Bosons with three-body repulsion on the chain of linked squares at filling 1

Each site of the infinite chain of linked squares (rings ABAB, each joined to the next by a link between A sites) holds any number of bosons, n = b†b. An A site (1/2 of all) has 2 ring bonds and 1 link bond, and a B site has 2 ring bonds.
H = −Σ_ring K_ij − 0.1 Σ_link K_ij + Σ u_i, with K_ij = b_i†b_j + h.c. and u = (10/3)n(n − 1)(n − 2).
Bound e, the lowest energy per site at mean density ⟨n⟩ = 1.

Bounds and percentage ranges are rounded outwards (lower ends down, upper ends up). Gaps and other percentages come from the printed numbers.

Anderson's bound writes H as a sum of overlapping cluster Hamiltonians h, each at least its lowest level. A chemical potential handles the density: replacing u by v = u + n shifts e by 1. Each h conserves N = Σ n, so small N can be diagonalized (levels at or near the minimum are rounded down, to certified floors). For the tail of large N, h is bounded by a sum of one-site floors, since ±K_ij ≤ n_i + n_j.
A ring bond, from A to B, has h = −K₁₂ + (10/21)v₁ + ½v₂. On |0, 2⟩, |1, 1⟩, |2, 0⟩ it is [1, −√2, 0; −√2, 41/42, −√2; 0, −√2, 20/21]. For N = 0…4 the lowest levels are 0, −0.512, −1.02396, −0.7857, 0.8382. For whole n the floor is (100/63)n³ − (100/21)n² + (167/63)n ≥ 9n − 400/21 on A and (5/3)n³ − 5n² + (17/6)n ≥ 9n − 19 on B, so h ≥ 9N − 799/21, which is at least 6.95238 from N = 5 on.
A link bond has h = −0.1K₁₂ + (1/21)(v₁ + v₂). On |1, 1⟩, |2, 0⟩ (symmetrized) it is [2/21, −0.2; −0.2, 2/21]. For N = 0…4 the lowest levels are 0, −0.0524, −0.10477, −0.0826, 0.0768. For whole n the floor is (10/63)n³ − (10/21)n² + (167/630)n ≥ n − 463/210 on each end, so h ≥ N − 463/105, which is at least 0.59047 from N = 5 on.
So e ≥ −1 − 1.02396 + 1/4 × (−0.10477) ≥ −2.0502.

Trial states bound e from above. The best Gutzwiller product of one-site states that was found has probabilities P(0), P(1), … ≈ 0.258, 0.481, 0.256, 0.005, <0.001, … with |⟨b⟩| = 0.91 on A, and 0.266, 0.480, 0.250, 0.004, <0.001, … with |⟨b⟩| = 0.90 on B. From its unrounded amplitudes, on-site energy 0.08702 and hopping −1.68189 give e ≤ −1.5948. Products of clusters of 2 sites, holding 1/2 of the ring bonds, give −1.6404. Matrix-product states of bond dimension 2, 4, 8 and 12 give −1.7095, −1.7490, −1.7663 and −1.7665.

In the table, a cluster's bonds first have equal weights within a class, each with its share of its ends. Then each u, n and bond gets its own weight. The chemical potential is optimized for every entry. Sectors up to the listed N (lower for a row's smaller clusters) are certified one by one, on symmetric states, which hold the lowest level by Perron–Frobenius. A star is all the bonds at one site. A double star is a bond and every bond that touches it. 'With all neighbours' adds every adjacent site, and all bonds among them. A ball of radius 2 has the sites within two steps of one, and their bonds. Gaps from the reweighted bounds to −1.7665 are relative to T = 1.82, the size of the hopping energy in the matrix-product state.
clusters | sites | N ≤ | states in the largest sector | e ≥ (equal) | e ≥ (reweighted) | gap | seconds
bonds | 2, 2 | 24 | 25 | −2.0501 | −2.0501 | 16% | 0.1
stars | 4, 3 | 13 | 308 | −1.8424 | −1.8338 | 3.7% | 0.7
4-rings + link bonds | 4, 2 | 10 | 91 | −1.8103 | −1.8095 | 2.4% | 0.1
double stars | 5, 6 | 15 | 2508 | −1.8165 | −1.7856 | 1.0% | 3
bonds with all neighbours | 5, 6 | 15 | 2508 | −1.8039 | −1.7778 | 0.62% | 2
4-rings with all neighbours | 6 | 18 | 9526 | −1.7754 | −1.7747 | 0.45% | 9
balls of radius 2 | 7, 6 | 21 | 93093 | −1.7882 | −1.7748 | 0.46% | 360

Once averaged over the lattice's symmetries, a state has the same ⟨n⟩, ⟨u⟩ and ⟨K⟩ throughout each class, and reweighting exploits that. The optimum of the equally weighted 4-rings with all neighbours has these uncertified averages:
part | averages | its best share of the class's u or K
α: 2 A sites of degree 3 | ⟨n⟩ = 1.01, ⟨u⟩ = 0.058 | 0.99
β: 2 B sites of degree 2 | ⟨n⟩ = 1.00, ⟨u⟩ = 0.054 | 1.00
γ: 2 A sites of degree 1 | ⟨n⟩ = 0.52, ⟨u⟩ = 0.002 | 0.01
4 ring bonds α–β | ⟨K⟩ = 1.81 | 1.00
2 link bonds α–γ | ⟨K⟩ = 0.76 | 1.00
After reweighting, ⟨u⟩ = 0.057 on A sites, ⟨u⟩ = 0.053 on B sites, ⟨K⟩ = 1.80 on ring bonds and ⟨K⟩ = 1.08 on link bonds. Leaving the weights of n or of u unoptimized gives −1.7750 or −1.7748. With all weights free, also making equivalent sites agree on every P(n) up to n = 4 adds nothing visible. At the reweighted optimum (−1.7747) the 6-site cluster has N = 6 (other N have weight 0.01). Thus −1.7747 ≤ e ≤ −1.7665, and the Gutzwiller bound is too high by 9.4% to 9.9% of T.

With the hopping scaled by s, using reweighted bonds with all neighbours:
s | e ≥ | Gutzwiller e ≤ | its largest |⟨b⟩|
1/4 | −0.4324 | −0.3803 | 0.87
1/2 | −0.8736 | −0.7738 | 0.88
3/4 | −1.3225 | −1.1791 | 0.90
5/4 | −2.2387 (limited by the tail) | −2.0196 | 0.92
3/2 | −2.7041 | −2.4524 | 0.93
2 | −3.6472 | −3.3377 | 0.94
As e is concave in s, the true hopping energy at s = 1 is at least (−2.7041 + 1.7665)/0.5 = −1.8752 and at most (−1.7665 + 0.8736)/0.5 = −1.7858.